Bounds on the magnetization of the Kondo lattice model on a chain with four-rings and three sites per cell at n = 1/3

Spin-½ electrons move on an infinite one-dimensional lattice with sites A, B and C in each cell. Each site i also has a localized spin ½, labelled i′. Each cell's bonds, with the far end's cell offset in brackets, are of four types:
  α: A–C
  β: B–C
  γ: A–B(1), B–A(1)
  δ: B–B(1)
Coordination numbers are 3 for A, 5 for B, and 2 for C.

  H = −Σ_bonds t T_ij + Σ_sites J_K S_i·S_i′,

with T_ij = Σ_σ (c†_iσ c_jσ + h.c.), n_i = n_i↑ + n_i↓ and S_i the spin at i. Here t = 1 and J_K = 4. There are n = 1/3 electrons per site, or 1 per cell. Let m be twice the total Sᶻ per site, and e(m) the lowest energy per site at that m. How large can m be in a ground state, with and without a field term −b m?

Bounds are rounded outwards (lower ones down, upper ones up), the lines' intercepts down and trial values Φ up. Percentages come from the printed numbers, and the percentage of saturation is rounded up.

Lower bounds come from Anderson's argument. In a symmetry-averaged state equivalent terms have equal means, so one cell of H − μ Σ n_i − 2bSᶻ has the same mean as any cluster operator h with the same total coefficient for each type of term. That mean is at least the lowest level of h over all particle numbers, or the sum of these if several clusters share h. The coefficients are optimized on the sites A0 B0 C0 (I) and A0 B0 B1 (II), and then on B0 A1 B1 C1 B2, there with T_ij and S_i·S_j allowed on further pairs, in 4 s a point. Sites are named by position, so B1 is site B of cell 1. Upper bounds are from matrix-product states of bond dimension up to 56. The gap between the two is given relative to the energy 0.486 that the lowest trial state gains over uncorrelated sites, filled at random so as to minimize just the on-site terms. These have energy −1.000.

At m = 1/3, with sites numbered from 1 as listed, the coefficients on three sites, at μ = −4.36 and b = 0, round to
  h on I = −T_13 − T_23 + 1.49 S_1·S_1′ + 0.99 S_2·S_2′ + 4 S_3·S_3′ + 1.34 n_1 + 0.88 n_2 + 4.36 n_3 − 0.01 Sᶻ_1 + 0.01 Sᶻ_2.
  h on II = −2 T_13 − T_23 + 2.51 S_1·S_1′ + 1.08 S_2·S_2′ + 1.93 S_3·S_3′ + 3.02 n_1 + 0.78 n_2 + 2.7 n_3 + 0.01 Sᶻ_1 + 0.07 Sᶻ_2 − 0.08 Sᶻ_3 + 0.01 Sᶻ_2′ − 0.01 Sᶻ_3′.
With 0, 1, 2, … electrons the lowest levels are about 0.00, −0.439, −0.30, 0.65, 2.62, 5.49, 13.16 on I; −0.01, −0.859, −0.865, 0.25, 2.26, 6.71, 12.99 on II. The proved minima give e ≥ [−0.4389 − 0.8651 − 4.36]/3 = −1.888. A separate certificate, not shown, has less rounded coefficients, and its own minima over all particle numbers give −1.886.

At m = 10/9, the coefficients on three sites, at μ = −3.73 and b = 1.61, round to
  h on I = −T_13 − T_23 + 0.61 S_1·S_1′ + 0.06 S_2·S_2′ + 4 S_3·S_3′ + 0.78 n_1 + 0.49 n_2 + 3.73 n_3 − 0.4 Sᶻ_1 − 0.57 Sᶻ_1′ − 0.01 Sᶻ_2 − 0.07 Sᶻ_2′ − 3.22 Sᶻ_3 − 3.22 Sᶻ_3′.
  h on II = −2 T_13 − T_23 + 3.39 S_1·S_1′ + 1.07 S_2·S_2′ + 2.87 S_3·S_3′ + 2.95 n_1 + 0.88 n_2 + 2.36 n_3 − 2.82 Sᶻ_1 − 2.65 Sᶻ_1′ − 0.99 Sᶻ_2 − 2.22 Sᶻ_3 − 0.76 Sᶻ_2′ − 2.39 Sᶻ_3′.
The levels are about −1.930, −1.968, −1.936, −1.36, −0.59, 2.62, 8.07 on I; −2.90, −3.307, −3.306, −2.08, −0.40, 4.06, 9.48 on II. The proved minima give e ≥ [−1.9680 − 3.3074 − 3.73 + 1.61 × 10/3]/3 ≥ −1.213.

The table's other lower bounds, including all those on 5 sites, come from separate certificates that are not shown. Unless stated otherwise, what follows uses the better lower bound in each row. Full polarization is m = 4/3. Each certificate holds at every m, as a line of slope b below e(m).
m | lower bound, 3 sites | lower bound, 5 sites | upper bound | gap | the better bound's line
0 | −1.886 | −1.650 | −1.483 | 34% | −1.65
1/3 | −1.886 | −1.649 | −1.486 | 34% | −1.658 + 0.027m
2/3 | −1.865 | −1.613 | −1.486 | 26% | −1.837 + 0.335m
8/9 | −1.569 | −1.447 | −1.241 | 42% | −2.134 + 0.772m
1 | −1.391 | −1.342 | −1.077 | 55% | −2.963 + 1.621m
10/9 | −1.213 | −1.072 | −0.860 | 44% | −4.344 + 2.944m
4/3 | −0.783 | −0.413 | −0.331 | 17% | –
At full polarization any large enough b will do, so no line is listed.

Without a field, no line may lie above a trial energy at the ground state's m. Here the state with m = 1/3 reaches −1.486, so m ≤ (−1.486 + 2.134)/0.772 ≤ 0.84. That is 63% of saturation at most. By convexity and spin reversal e(0) is the minimum, so full polarization costs at least −0.413 + 1.486 = 1.073 and at most −0.331 + 1.650 = 1.319 per site. To beat the state with m = 10/9, saturation needs b ≥ (−0.413 + 0.860)/(2/9) ≥ 2.011.

In a field, m minimizes e − bm. A line a + sm and a trial value Φ of e − bm then require a + (s − b)m ≤ Φ.
  At b = 0.6 the state with m = 2/3 reaches −1.886, so m ≥ (−1.886 + 1.658)/(0.027 − 0.6) ≥ 0.39 and m ≤ (−1.886 + 4.344)/(2.944 − 0.6) ≤ 1.05.
  At b = 1.2 the state with m = 8/9 reaches −2.307, so m ≥ (−2.307 + 1.658)/(0.027 − 1.2) ≥ 0.55 and m ≤ (−2.307 + 4.344)/(2.944 − 1.2) ≤ 1.17.
  At b = 1.8 the state with m = 1 reaches −2.877, so m ≥ (−2.877 + 2.134)/(0.772 − 1.8) ≥ 0.72 and m ≤ (−2.877 + 4.344)/(2.944 − 1.8) ≤ 1.29.
  At b = 2.4 the state with m = 4/3 reaches −3.531, so m ≥ (−3.531 + 2.134)/(0.772 − 2.4) ≥ 0.85.

Convexity also brackets the field that holds a given m between chords (lower limits under 0.01 are left out):
  m = 1/3: b ≤ (−1.486 + 1.649)/(1/3) ≤ 0.49
  m = 2/3: b ≤ (−1.077 + 1.613)/(1/3) ≤ 1.61
  m = 8/9: b ≥ (−1.447 + 1.486)/(2/9) ≥ 0.17 and b ≤ (−0.331 + 1.447)/(4/9) ≤ 2.52
  m = 1: b ≥ (−1.342 + 1.486)/(1/3) ≥ 0.43 and b ≤ (−0.331 + 1.342)/(1/3) ≤ 3.04
  m = 10/9: b ≥ (−1.072 + 1.486)/(4/9) ≥ 0.93 and b ≤ (−0.331 + 1.072)/(2/9) ≤ 3.34